Frustrating spins 1/2 on an 8-site fragment of the face-centred cubic lattice

All 8 sites have spin s = 1/2. H = Σ J Sᵢ·Sⱼ over 17 bonds:
J = 2 on 1–2, 1–6
J = 1 on 1–3, 1–5, 1–7, 2–4, 3–4, 4–7, 5–8, 6–8, 7–8
J = x on 2–5, 2–7, 3–6, 3–7, 5–7, 6–7
As x rises from 0, bound the first point x* at which the ground state's total spin changes.

Bounds are rounded outwards (lower ones down, upper ones up), and the intercepts and slopes of the states' lines are rounded up. Percentages come from the printed bounds.

Write H = A + xB. For x ≤ 0, Lieb–Mattis applies to the sublattices {1,4,8} and {2,3,5,6,7}, of spins 3×1/2 = 3/2 and 5×1/2 = 5/2, so S = 1. Let E be the lowest energy with S = 1, and F that of the other 4 sectors. Certified diagonalization (<0.1 s) gives, at x = 0:
S | multiplets | energy ≥ | slope ⟨B⟩ ≤
0 | 14 | −4.119 | 0.200
1 | 28 | −4.911 | 1.338
2 | 20 | −3.392 | 1.355
3 | 7 | −1.229 | 1.456
4 | 1 | 3.249 | 1.501

Split B into solvable pieces, with S(…) summing spins:
  0.5 S(2,5,7)² ≥ 0.5×(1/2)×(3/2) = 0.375; likewise S(3,6,7)²
Subtract the squares' s(s+1) terms, 3×0.75 = 2.25. So B ≥ 2×0.375 − 2.25 = −1.5. By Weyl, F ≥ −4.119 − 1.5x while E's state at x = 0 gives E ≤ −4.91 + 1.338x, so x* ≥ 0.791/2.838 ≥ 0.278.

E and F are concave, so they lie above their chords and below their states' lines ⟨A⟩ + x⟨B⟩. The spin holds while one of E's lines is under F's chords, and has changed once one of F's lines is under E's chords. A coarse scan first finds the spin changed at x = 1, so start there.
x = 1: E ≥ −3.882 with line −3.18 − 0.701x, and F ≥ −4.656 (S = 0) with line −3.513 − 1.141x.
  −4.91 + 1.338x minus F's chord is −0.791 at 0 and 1.084 at 1, so x* ≥ 1×0.791/1.875 ≥ 0.42.
  −3.513 − 1.141x minus E's chord is 1.398 at 0 and −0.772 at 1, so x* ≤ 1×1.398/2.17 ≤ 0.65.
x = 0.5: E ≥ −4.266 with line −4.877 + 1.225x, and F ≥ −4.095 (S = 0) with line −4.048 − 0.091x.
  [0, 0.5] is safe: at worst, at 0.5, −4.264 < −4.095.
  −4.877 + 1.225x minus F's chord is −0.1695 at 0.5 and 1.004 at 1, so x* ≥ 0.5 + 0.5×0.1695/1.1735 ≥ 0.572.
  −3.513 − 1.141x minus E's chord is 0.1825 at 0.5 and −0.772 at 1, so x* ≤ 0.5 + 0.5×0.1825/0.9545 ≤ 0.596.
x = 0.61: E ≥ −4.1334 with line −4.8503 + 1.1755x, and F ≥ −4.214 (S = 0) with line −3.53 − 1.1212x.
  −4.8503 + 1.1755x minus F's chord is −0.16755 at 0.5 and 0.080755 at 0.61, so x* ≥ 0.5 + 0.11×0.16755/0.248305 ≥ 0.5742.
  −3.53 − 1.1212x minus E's chord is 0.1754 at 0.5 and −0.080532 at 0.61, so x* ≤ 0.5 + 0.11×0.1754/0.255932 ≤ 0.5754.

So 0.5742 ≤ x* ≤ 0.5754. The width is 0.21% of the lower end, and Weyl's bound reached 48% of that end. To first order in x, S = 0 would cross at (−4.119 + 4.911)/(1.338 − 0.2) ≈ 0.696. Classical spins start to cant near 0.541. Further diagonalization finds a ground state with S = 0 at x = 0.577, 1, 1.5, 2, 3, 5 and 10.